Local energies of the spin-3/2 XY chain

Each site n ∈ ℤ has a spin Sₙ of length 3/2 (ħ = 1), and

H = Σₙ [SˣₙSˣₙ₊₁ + 0.25 SʸₙSʸₙ₊₁].

Bound the ground-state energy per site, e, by Barta's inequality with Jastrow functions.

Bounds are rounded outwards (lower ones down, upper ones and ⟨H⟩ up). Gaps come from the printed bounds.

Turning S₁, S₃, … by π about z leaves no positive off-diagonal element. The ground state is then nonnegative, so for any ψ > 0, e is an average of the local energy Hψ/ψ per site over configurations, and at least its minimum. For spins of length s and z component m, put ψ = φ Π √binomial(2s, s + m). A step from m to m ± 1 then contributes s ∓ m in place of a square root. Single and double arrows are m = ±½ and ±3/2.

For φ = 1 the local energy is −1.6875 on the repeated pattern ⇑, −2.1875 on ↑, −2.0625 on ⇑↑, −2.4375 on ⇑↓, −2.8125 on ⇑⇓ and −113/48 on ⇑↓↓, and a search of all patterns finds nothing lower than −2.8125.

For φ = Πₙ u^((Sᶻₙ)²), lowering Sᶻₙ and lowering Sᶻₙ₊₁ multiplies φ by u^(−2Sᶻₙ − 2Sᶻₙ₊₁ + 2); lowering Sᶻₙ and raising Sᶻₙ₊₁, by u^(−2Sᶻₙ + 2Sᶻₙ₊₁ + 2) (with the values before the move).

pattern | local energy | at u = 25/24
⇑ | −1.6875u⁻⁴ | −1.4333
↑ | −0.75 − 1.25u² − 0.1875u⁴ | −2.3271
⇑↑ | −0.9375 − 1.125u⁻² | −1.9743
⇑↓ | −0.5625 − 1.875u⁻² | −2.2905
⇑⇓ | −2.8125u⁻⁴ | −2.3888
↑↓ | −1.25 − 0.75u² − 0.3125u⁴ | −2.43173
↑↑↓ | −13/12 − (11/12)u² − (13/48)u⁴ | −2.3969

Each piece of the local energy depends on at most two consecutive spins, so a configuration is a path through overlapping words, and the lowest is a cycle. The table shows a few, including the lowest from a search of them all, the pattern ↑↓, so e ≥ −2.4318.

A matrix-product state of bond dimension 8 gives e ≤ −2.257127. Each row below optimizes one factor for every product of z components of its type and of even degree. The factors printed above were simplified, so a row of the same type can do better. A gap is the distance to −2.257127 as a fraction of |e| ≈ 2.257127.

products | factors | e ≥ | gap | some lowest patterns | ⟨H⟩ in ψ | time
one site | 1 | −2.422 | 7.3% | ⇑⇓, ↑↓ | −2.243 | 0.01 s
pairs, distance ≤ 1 | 2 | −2.279 | 0.97% | ⇑⇑⇓⇓, ↑↑↓↓, ⇑↑⇓↑⇑⇓↓⇑↓⇓ | −2.25690 | 0.01 s
pairs, distance ≤ 2 | 3 | −2.2644 | 0.32% | ⇑, ⇑⇓, ↑↑↓↓ | −2.25711 | 0.04 s
pairs, distance ≤ 3 | 4 | −2.2638 | 0.30% | ⇑, ⇓, ⇑⇓ | not computed | 0.3 s
degree ≤ 4, distance ≤ 2 | 12 | −2.2602 | 0.14% | ⇑, ⇓, ⇑⇓ | −2.25712 | 0.5 s
degree ≤ 4, distance ≤ 3 | 23 | −2.25756 | 0.019% | ⇑↑, ↑↓, ⇑⇑↑ | not computed | 7 s

So local energies and that state give −2.25756 ≤ e ≤ −2.257127. The lower bound comes from the optimized factors of the row “degree ≤ 4, distance ≤ 3”, by a separate certificate that is not printed. For comparison, locally translation-invariant density matrices on four spins give e ≥ −2.257176 (0.7 s), a gap of 0.000049, which is 8.8 times narrower than the 0.000433 of local energies. Altogether, with those density matrices, −2.257176 ≤ e ≤ −2.257127.